SU(4) electrons at fillings 2/5, 9/10 and 4/3 of graphene's N = 1 Landau level, with Rytova–Keldysh screening

Electrons with four degenerate flavours on the infinite plane are confined to graphene's N = 1 Landau level, with ν particles per flux quantum. Lengths are in magnetic lengths ℓ, and energies in e²/ℓ. The sheet is polarizable, with screening length 3. The pair potential is v(r) = ∫₀^∞ exp(−z) dz/√(r² + 9z²), with transform v̂(k) = 2π/(k(1 + 3k)). The level's form factor is F = 1 − (1/4)x, with x = k². We bound ε, the least interaction energy per particle less the uniform mean field, over all flavour states, in this projected model.

Bounds are rounded outwards: lower ones and their terms down, and upper ones (the trial states' energies) up. Gaps and percentages come from the printed numbers.

The guiding centres Rⱼ have a structure factor s = ⟨|Σⱼ exp(ik·Rⱼ)|²⟩/N ≥ 0, averaged over angles and without the mean density's peak. Write x = k² and [f] = ∫s f exp(−x/2) dx. A particle has on average aₘ = 2ν − 2(−1)ᵐ + [Lₘ] ≥ 0 partners of relative angular momentum m, with Laguerre's Lₘ(x). Swapping a pair's flavours gives −(−1)ᵐ, so the SU(4) generators' structure factor, also nonnegative, has moments [Lₘ]′ = 15/2 − (5/4)aₘ for even m and −15/2 + (3/4)aₘ for odd m. With U = (1 − (1/4)x)² v̂/(4π), ε = ε₀ + [U]/2, where ε₀ = −½∫U exp(−x/2) dx = −0.20023, rounded down. Since s ≥ 0, any W ≤ U has [W] ≤ [U], and any Y ≥ 0 has [Y] ≥ 0. A certificate is a W whose moment the constraints bound from below. Interval arithmetic proves each inequality for all x > 0.

ν = 2/5.
W = 0.02668L₀ + 0.01113L₁ + 0.00413L₂ + 0.00053L₃ = 0.04247 − 0.02098x + 0.00572x²/2 − 0.00053x³/6 ≤ U

x | 0.5 | 1 | 2 | 3.1 | 4 | 7 | 12.9
U | 0.1734 | 0.0703 | 0.0169 | 0.0023 | 0 | 0.0119 | 0.0585
W | 0.0327 | 0.0243 | 0.0112 | 0.0023 | −0.0013 | 0.0055 | 0.0581

So [W] = 0.0383 − 0.08494ν + 0.02668a₀ + 0.01113a₁ + 0.00413a₂ + 0.00053a₃, and ε ≥ −0.20023 + 0.00216 = −0.19807.

ν = 9/10. No short certificate was found that gains much.

ν = 4/3. No short certificate was found that gains much.

Upper bounds come from Hartree–Fock states with full flavours and one partly filled. Uniform occupation f of a flavour gives its particles fε₀.

State | ν = 2/5 | ν = 9/10 | ν = 4/3
uniform occupation | −0.0800 | −0.1802 | −0.1668
stripes | −0.1702 (period 4.6) | −0.1917 (period 7.2) | −0.1914 (period 4.7)
triangular Wigner crystal | −0.1795 | −0.1942 (of holes) | −0.1946
triangular crystal of 2-particle bubbles | −0.1740 | −0.1878 (of holes) | −0.1920
triangular crystal of 3-particle bubbles | −0.1636 | – | −0.1879

Optimized lower bounds follow, first from the pair constraints up to a given m, and last with one group of them left out.

Constraints | ν = 2/5 | ν = 9/10 | ν = 4/3 | Time
s ≥ 0 alone | −0.2003 | −0.2003 | −0.2003 | –
m ≤ 1 | −0.1996 | −0.2003 | −0.2003 | 0.04 s
m ≤ 3 | −0.1981 | −0.2003 | −0.2003 | 0.06 s
m ≤ 5 | −0.1981 | −0.2003 | −0.2003 | 0.09 s
m ≤ 7 | −0.1981 | −0.2003 | −0.2003 | 0.08 s
m ≤ 11 | −0.1980 | −0.2003 | −0.2003 | 0.1 s
m ≤ 15 | −0.1980 | −0.2003 | −0.2003 | 0.2 s
m ≤ 19 | −0.1980 | −0.2003 | −0.2003 | 0.2 s
m ≤ 18 without aₘ ≥ 0 | −0.2003 | −0.2003 | −0.2003 | –
m ≤ 19 without the flavour channel | −0.1980 | −0.2003 | −0.2003 | –

With gaps relative to the best trial energy:
At ν = 2/5, −0.1980 ≤ ε ≤ −0.1795 (10%); at maximal polarization, the pair constraints of the one partly filled flavour give ε ≥ −0.1971.
At ν = 9/10, −0.2003 ≤ ε ≤ −0.1942 (3.1%); at maximal polarization, the pair constraints of the one partly filled flavour give ε ≥ −0.1947.
At ν = 4/3, −0.2003 ≤ ε ≤ −0.1946 (2.9%); at maximal polarization, the pair constraints of the one partly filled flavour give ε ≥ −0.1987.

The first amplitudes at the relaxations' optima are uncertified, and 0 means under 0.0005. They're left out for ν = 9/10 and ν = 4/3.

m | 0 | 1 | 2 | 3 | 4 | 5 | 6 | 7
pseudopotential Vₘ | 0.359 | 0.293 | 0.251 | 0.220 | 0.199 | 0.183 | 0.171 | 0.161
ν = 2/5: aₘ with pair constraints | 0 | 0 | 0 | 0.07 | 5.83 | 0 | 0 | 0
in the best trial state | 0 | 0.59 | 0 | 2.01 | 0 | 2.12 | 0 | 1.28